Sums of squares for a spin-½ chain with XZX, ZZ and X terms

Each site n ∈ ℤ has a spin ½, with Pauli matrices Xₙ, Yₙ, Zₙ, and

H = Σₙ [XₙZₙ₊₁Xₙ₊₂ + 2 ZₙZₙ₊₁ − 1.5 Xₙ].

Bound the ground-state energy per site, e, by writing H as a constant plus squares.

Bounds are rounded outwards (lower ones down, upper ones up), but values after ≈ are rounded to the nearest. Gaps come from the printed numbers.

Term by term, e ≥ −4.5. Anticommuting terms do better: (X₁Z₂X₃ + 2Z₁Z₂ − 1.5X₂)² = 7.25, so e ≥ −√7.25 ≥ −2.693.

A square A†A has a nonnegative mean, and a Pauli string's lies in [−1, 1]. Write ≃ for equality once summed over translates.
A = 4 − 2X₃ + Z₂Z₃ − 3Z₁Z₃ has A†A = 30 − 16X₃ − 6Z₁Z₂ + 8Z₂Z₃ − 24Z₁Z₃ ≃ 30 − 16X₁ + 2Z₁Z₂ − 24Z₁Z₃.
B = 10 − 5X₂ + 4Z₁Z₂ + 4Z₂Z₃ + 4X₁Z₂X₃ has B†B = 173 − 100X₂ + 80Z₁Z₂ + 80Z₂Z₃ + 32Z₁Z₃ + 80X₁Z₂X₃ ≃ 173 − 100X₁ + 160Z₁Z₂ + 32Z₁Z₃ + 80X₁Z₂X₃.
The summand of H is then ≃ (1/61) A†A + (3/244) B†B − 639/244 − (1/122) X₁ + (1/61) X₁Z₂X₃, so e ≥ −639/244 − 1/122 − 1/61 = −645/244 ≈ −2.6434.

Matrix-product states of bond dimension χ give e ≤ −2.394 (χ = 2) and −2.410 (χ = 4 to 32). From its unrounded means, the best has ⟨A†A⟩ = 4.3 and ⟨B†B⟩ = 11.9. With their weights these contribute 0.070 + 0.146 = 0.216 to its excess of about 0.233 over −645/244, and the leftover strings the rest. The best product state found has −2.3388, which puts the correlation energy at about 0.0712. Gaps to −2.410 below are fractions of that.

A semidefinite program finds the best squares built from all strings, of limited length, in a window of sites, with leftover terms of H bounded by their size:

most factors | most sites spanned | window | strings | e ≥ | gap | time
1 | 1 | 4 | 13 | −3.379 | 14× | 0.02 s
1 | 1 | 12 | 37 | −3.351 | 13× | 0.04 s
2 | 2 | 4 | 40 | −2.556 | 205% | 0.04 s
2 | 2 | 10 | 112 | −2.473 | 88% | 0.4 s
2 | 3 | 6 | 100 | −2.456 | 65% | 0.3 s
3 | 3 | 4 | 112 | −2.556 | 205% | 0.2 s
3 | 3 | 6 | 208 | −2.448 | 53% | 2 s
2 | 3 | 10 | 184 | −2.442 | 45% | 2 s

So −2.442 ≤ e ≤ −2.410. The lower bound comes from the row (2, 3, 10), by a separate certificate that is not printed. The row (2, 3, 6) falls from −2.456 to −2.464 when the squares may not use ZₙZₙ₊₂ anywhere, −2.462 without ZₙZₙ₊₁, −2.460 without Xₙ, −2.459 without Yₙ, −2.459 without XₙZₙ₊₁, −2.459 without ZₙXₙ₊₁, −2.459 without YₙZₙ₊₁ and −2.459 without ZₙYₙ₊₁. Other strings, which it uses no more than these, were not tested.

uncertified mean | best row's optimum | trial state
XₙZₙ₊₁Xₙ₊₂ | −0.306 | −0.262
ZₙZₙ₊₁ | −0.705 | −0.712
Xₙ | 0.483 | 0.483
ZₙZₙ₊₂ | 0.693 | 0.690